The transverse-field Ising model on a pair of butterflies linked at the wing tips, at Γ = 0.5

With Pauli matrices on 8 sites, H = C − Γ Σ Xᵢ and C = Σ J ZᵢZⱼ over 12 bonds:
J = 2 on 2–3, 2–4, 5–6
J = 1 on 1–3, 1–4, 5–8, 6–7
J = −1 on 1–2, 3–7, 4–8, 5–7, 6–8
Bound the lowest energy E₀.

Bounds are rounded outwards (lower ones down, upper ones up), and the values g(b) are rounded down before they are summed. Errors come from the printed bounds.

C is least, −13, in 4 configurations, such as {1,2,5,7} down, which frustrates 3–7. So −13 − 8×0.5 = −17 ≤ E₀ ≤ −13. Give each site half of its bonds' energy, of size at most ½Σ|J|. Xᵢ anticommutes with that, so E₀ ≥ −3×√(0.5² + 1.5²) − 4×√(0.5² + 2²) − √(0.5² + 2.5²) ≥ −15.540. That ignores frustration. Sharing out only 0.45C, and bounding the rest by C's minimum, E₀ ≥ −0.55×13 − 3×√(0.5² + 0.675²) − 4×√(0.5² + 0.9²) − √(0.5² + 1.125²) ≥ −15.020.

No off-diagonal element is positive, so E₀ ≥ min Hψ/ψ over configurations, for any ψ > 0 (Barta). Take ψ = r^(C/2) with r = 0.58. If flipping site i raises C by 2bᵢ, then Hψ/ψ = Σ g(bᵢ) with g(b) = −b/2 − 0.5×0.58ᵇ, which is at least −2.533 at b = 5, −2.057 at 4, −1.598 at 3, −1.169 at 2, −0.79 at 1, −0.5 at 0, −0.363 at −1, −0.487 at −2, −1.063 at −3, −2.419 at −4, −5.118 at −5. The worst configuration at each value of C:
C | configurations | down spins of the worst | Hψ/ψ
−13 | 4 | {1,2,5,7} | g(5) + 3g(4) + 2g(3) + g(2) + g(1) ≥ −13.859
−11 | 4 | {1,2,5} | g(5) + 2g(4) + 2g(3) + 2g(2) + g(−1) ≥ −12.544
−9 | 4 | {3,5,7} | 3g(4) + 2g(3) + 2g(1) + g(−2) ≥ −11.434
−7 | 16 | {2,5,7} | 2g(4) + 2g(3) + g(2) + g(1) + g(0) + g(−3) ≥ −10.832
−5 | 20 | {1,2,7} | g(5) + g(4) + g(3) + g(2) + g(1) + g(0) + g(−1) + g(−4) ≥ −11.429
−3 | 28 | {1,5,7} | 2g(4) + g(3) + 2g(1) + g(0) + g(−2) + g(−5) ≥ −13.397
−1 | 44 | {1,5} | g(3) + 2g(2) + g(1) + 2g(0) + g(−1) + g(−5) ≥ −11.207
1 | 44 | {2,7} | g(3) + g(2) + g(1) + 2g(0) + g(−1) + g(−3) + g(−4) ≥ −8.402
3 | 40 | {2,3,4,5} | 2g(2) + 2g(1) + 2g(−2) + g(−3) + g(−5) ≥ −11.073
5 | 32 | {1,7} | 2g(1) + 2g(0) + g(−1) + g(−2) + g(−4) + g(−5) ≥ −10.967
7 | 16 | {2,3,4} | g(1) + 2g(−1) + 4g(−2) + g(−5) ≥ −8.582
9 | 4 | {1,2,3,4} | 3g(−1) + 2g(−2) + g(−3) + 2g(−4) ≥ −7.964
So Barta's bound is E₀ ≥ −13.859.

The eigenvector certifies −13.39851 ≤ E₀ ≤ −13.39850. It has mean X ≈ 0.20, and weight ≈ 0.90 on the 4 minima of C. Optimized Barta and Rayleigh bounds, with sizes counted after symmetry, and errors from that upper end relative to the 0.3985 that it gains below −13:
  log ψ ∝ C (1 parameter): −13.835 (110%) and −13.288 (28%)
  a weight per bond (7 parameters): −13.492 (23%) and −13.365 (8.4%)
  + ZᵢZⱼ at distance 2 (13 parameters): −13.449 (13%) and −13.386 (3.1%)
  + all ZᵢZⱼ (16 parameters): −13.448 (12%) and −13.386 (3.1%)
  + any function of each bᵢ (20 parameters): −13.4051 (1.7%) and −13.39842 (0.020%)
Minimizing ⟨H⟩ subject only to ⟨O†O⟩ ≥ 0 needs no enumeration. It gives −14.118 (181%; 53 moments) with O spanned by 1 and single Paulis, −14.118 (181%; 112 moments) with bond ZZ too and −14.022 (156%; 679 moments, 0.3 s) with all bond strings.

The two simple lower bounds at other fields, each retuned, with wC shared out among the sites and the rest bounded by C's minimum:
Γ | w | anticommutation ≥ | r | Barta ≥ | E₀ ≤
0.25 | 0.25 | −14.02 | 0.492 | −13.30 | −13.09
1 | 0.95 | −17.04 | 0.674 | −15.50 | −14.64
3 | 1 | −28.39 | 0.8443 | −27.15 | −26.16
10 | 1 | −81.44 | 0.9503 | −80.92 | −80.55